A spin-4 Bose gas with collision energies 5, 0, 6, 2, 5: bounds for all particle numbers

N bosons of spin f = 4 share one spatial mode, so each has 9 states. With n_F the number of pairs of total spin F = 0, 2, 4, 6, 8,
H = 5 n₀ + 6 n₄ + 2 n₆ + 5 n₈.
Bound the ground-state energy E_N for every N, and the energy per pair e = lim 2E_N/N².

Bounds are rounded outwards (lower ones down, upper ones up), and the certificate's constant and x_F terms down. Gaps and percentages come from the printed numbers.

The energy per pair is linear in the fractions x_F of pairs with each F, and any condensate bounds it from above. In one Zeeman state the x_F are squared Clebsch–Gordan coefficients, and the energies are about 5 for |4⟩, 3.6 for |3⟩, 4.551 for |2⟩, 3.461 for |1⟩ and 3.834 for |0⟩. The lowest has x = (0, 50/231, 180/1001, 7/33, 56/143). Among all superpositions of two Zeeman states, the following have the two lowest interior minima. The state √p |3⟩ + √(1 − p) |−1⟩ has at most (18/5) p² + 3.4613 (1 − p)² + (592/143) p(1 − p), which is at most 2.799 at p = 0.476. The state √p |3⟩ + √(1 − p) |−2⟩ has (18/5) p² + (3254/715) (1 − p)² + (7034/2145) p(1 − p), which is at most 2.812 at p = 0.598. Varying all 9 amplitudes gives e ≤ 2.750, with x ≈ (0.0002, 0.2108, 0.0986, 0.4315, 0.2589).

For k = 1, …, 8, the rank-k multipole's square, N + 2 Σ R_k(F) n_F with the 6j symbol R_k(F) = 9{4 4 F; 4 4 k}, isn't negative. So G_k = Σ R_k(F) x_F ≥ −1/(N − 1), which tends to 0. Minimizing over the x_F under such conditions bounds e from below. Start from e ≥ 0 at x₂ = 1, and each time impose the violated one that gains most. Bounds come from the unrounded minima.
1. G₁ = (−20 x₀ − 17 x₂ − 10 x₄ + x₆ + 16 x₈)/20 is −0.85 there. Imposing G₁ ≥ 0 gives e ≥ 1.888, at x₂ = 1/18 and x₆ = 17/18. In its place, G₃ (which was −0.22) would give 1.883, G₆ (which was −0.51) would give 1.419 and G₄ (which was −0.15) would give 0.586.
2. G₃ = (−770 x₀ − 167 x₂ + 365 x₄ − 119 x₆ + 196 x₈)/770 is −0.158 there. Imposing G₃ ≥ 0 gives e ≥ 2.478, at x₂ = 14/33, x₆ = 2/15 and x₈ = 73/165. In its place, G₂ (which was −0.45) would give 2.202.
3. G₆ = (2860 x₀ − 1469 x₂ + 1030 x₄ + 601 x₆ + 16 x₈)/2860 is −0.187 there. Imposing G₆ ≥ 0 gives e ≥ 2.722, at x₂ ≈ 0.231, x₄ ≈ 0.089, x₆ ≈ 0.404 and x₈ ≈ 0.276.
All 8 now hold. As Σ x_F = 1,
5 x₀ + 6 x₄ + 2 x₆ + 5 x₈ ≥ 2.7218 + 0.713 G₁ + 6.68 G₃ + 1.3 G₆ + 8.3712 x₀,
so for every N, 2.7218 N(N − 1) − 8.693 N ≤ 2E_N ≤ 2.750 N(N − 1). This certificate is rounded. The unrounded one, which isn't printed, proves the stronger 2.722.

Unrounded, the best condensate has G₁ ≈ 0, G₂ ≈ 0.017, G₃ ≈ 0, G₄ ≈ 0.13, G₅ ≈ 0.25, G₆ ≈ 0.020, G₇ ≈ 0.12, G₈ ≈ 0.12. With its energy rounded up to 2.750, the excess of 0.0282 over 2.7218 comes from the certificate's terms (multiplier times value in the unrounded state), led by 1.3·0.0195 for G₆ (90%) and 8.3712·0.000214 for x₀ (6%). The other 4% is rounding.

Any q of the bosons have at least the q-particle ground energy, so that energy per pair also bounds e. It can be taken for the plain H, or after subtracting the best multiples of the G_k.
q | levels | e ≥, plain | e ≥, with G_k | gap | time
2 | 5 | 0.000 | 2.722 | 2.7% | 1 ms
3 | 13 | 1.563 | 2.722 | 2.7% | 0.1 s
4 | 33 | 1.563 | 2.722 | 2.7% | 0.2 s
6 | 151 | 2.137 | 2.722 | 2.7% | 0.2 s
8 | 526 | 2.305 | 2.722 | 2.7% | 0.8 s
Gaps are shares of 34/9 − 2.750, the gain over the mean pair energy. So 2.722 ≤ e ≤ 2.750, with the lower bound from the unrounded certificate. With the energy capped at that upper bound, the linear program proves that the optimal condensate has x₀ ≤ 0.004 and a spin per boson, √(20 G₁), of at most 0.88.

At finite N, the bounds on E_N are:
N | ≥ (same certificate) | ≥ (linear program at this N) | ≤ (diagonalization) | ≤ (condensate)
6 | 14.7 | 21.7 | 32.1 | 41.3
8 | 41.4 | 46.6 | 64.6 | 77.0
9 | 58.8 | 63.6 | 83.9 | 99.0
12 | 127.4 | 129.4 | 162.4 | 181.5
16 | 257.0 | 257.1 | 304.6 | 330.0